Quenched free energy of a disordered Widom–Rowlinson chain

Two species share an infinite chain, one particle to a site, and unlike ones may not be neighbours. A step adds a site, with weight u or v for a particle of the first or second species, or w if it is empty. Steps are independently of type A with v = 3 or B with v = 4, with probabilities 2/3 and 1/3, and u = 1 and w = 1 throughout. Bound γ = lim ⟨ln Z⟩/N = −βf per step.

Bounds are rounded outwards (lower ones down, upper ones up), as are the least and greatest ratios below. Gaps come from the printed numbers.

The state is the last site: empty, first or second species. From the old state (row) to the new (column), the transfer matrices are A = [1 1 3; 1 1 0; 1 0 3] and B = [1 1 4; 1 1 0; 1 0 4].

By Jensen, averaging Z itself bounds γ from above: (2/3)A + (1/3)B = [3 3 10; 3 3 0; 3 0 10]/3 has the characteristic polynomial 3λ³ − 16λ² + 10λ + 10 and top eigenvalue 4.4048, so γ ≤ 1.4827. Multiplying each type's matrix by some c > 0 only adds ⟨ln c⟩ to γ, but can improve this annealed bound (Morita). Annealing shifts the types' frequencies to 0.618 and 0.382, and c = (5, 4) counters that. It gives [14 14 46; 14 14 0; 14 0 46]/3, with eigenvalue 20.3421, and subtracting (2/3) ln 5 + (1/3) ln 4 leaves γ ≤ 1.4777. Such weights on runs of 2, 3 and 4 steps give 1.4776189, 1.4776189 and 1.4776189. From below, ln Z is convex in the entries' logarithms, so each entry may be replaced by its geometric mean: [1 1 3.3019; 1 1 0; 1 0 3.3019] has eigenvalue 4.3746, and γ ≥ 1.4758.

End the product of matrices with the column e = (3, 1, 3), which doesn't change γ. A step M after the k steps W multiplies Z by a weighted mean of the ratios of WMe's components to We's, whatever came earlier. So the mean logarithms of the least and greatest ratio bound γ.
k = 0: Ae = (13, 4, 12): 4 to 13/3; Be = (16, 4, 15): 4 to 16/3. So ln 4 ≤ γ ≤ (2/3) ln(13/3) + (1/3) ln(16/3), or 1.386 ≤ γ ≤ 1.536.
k = 1: AAe = (53, 17, 49): 53/13 to 17/4; ABe = (65, 20, 61): 5 to 61/12; BAe = (65, 17, 61): 65/16 to 17/4; BBe = (80, 20, 76): 5 to 76/15. So (4/9) ln(53/13) + (1/3) ln 5 + (2/9) ln(65/16) ≤ γ ≤ (2/3) ln(17/4) + (2/9) ln(61/12) + (1/9) ln(76/15), or 1.472 ≤ γ ≤ 1.507.
k = 2: AAAe = (217, 70, 200): 200/49 to 70/17; AABe = (268, 85, 248): 5 to 248/49; ABAe = (265, 82, 248): 248/61 to 41/10; ABBe = (328, 100, 308): 5 to 308/61; BAAe = (266, 70, 249): 249/61 to 70/17; BABe = (329, 85, 309): 5 to 309/61; BBAe = (326, 82, 309): 309/76 to 41/10; BBBe = (404, 100, 384): 5 to 96/19. So 1.4732 ≤ γ ≤ 1.4830.
k = 3: AAAAe = (887, 287, 817): 817/200 to 41/10; AAABe = (1097, 353, 1012): 353/70 to 253/50; AABAe = (1091, 347, 1009): 4.068 to 347/85; AABBe = (1352, 428, 1252): 428/85 to 313/62; ABAAe = (1083, 336, 1013): 4.084 to 168/41; ABABe = (1341, 414, 1256): 207/41 to 157/31; ABBAe = (1335, 408, 1253): 179/44 to 102/25; ABBBe = (1656, 504, 1556): 126/25 to 389/77; BAAAe = (1087, 287, 1017): 339/83 to 41/10; BAABe = (1345, 353, 1260): 353/70 to 420/83; BABAe = (1339, 347, 1257): 419/103 to 347/85; BABBe = (1660, 428, 1560): 428/85 to 520/103; BBAAe = (1332, 336, 1262): 4.084 to 168/41; BBABe = (1650, 414, 1565): 207/41 to 5.065; BBBAe = (1644, 408, 1562): 781/192 to 102/25; BBBBe = (2040, 504, 1940): 126/25 to 485/96. The unrounded ratios give 1.4765 ≤ γ ≤ 1.4799.

Gaps are relative to the plain annealed bound's excess over the last row's midpoint, 0.0051.
k | sequences | γ ≥ | γ ≤ | gap | time
3 | 16 | 1.4765 | 1.4799 | 67% | <0.01 s
4 | 32 | 1.4772 | 1.4784 | 24% | <0.01 s
5 | 64 | 1.47749 | 1.47786 | 7.3% | <0.01 s
6 | 128 | 1.47757 | 1.47770 | 2.5% | <0.01 s
7 | 256 | 1.477604 | 1.477645 | 0.80% | <0.01 s
8 | 512 | 1.477614 | 1.477628 | 0.27% | <0.01 s
10 | 2,048 | 1.4776183 | 1.4776198 | 0.029% | 0.01 s
12 | 8,192 | 1.47761878 | 1.47761895 | 0.0033% | 0.05 s

The periodic chain ABA = [23 7 63; 8 4 18; 21 5 60] grows at 1.4774 per step, below γ. Long pure stretches, with eigenvalues 4.0861 and 5.0514, give 1.4783, above γ.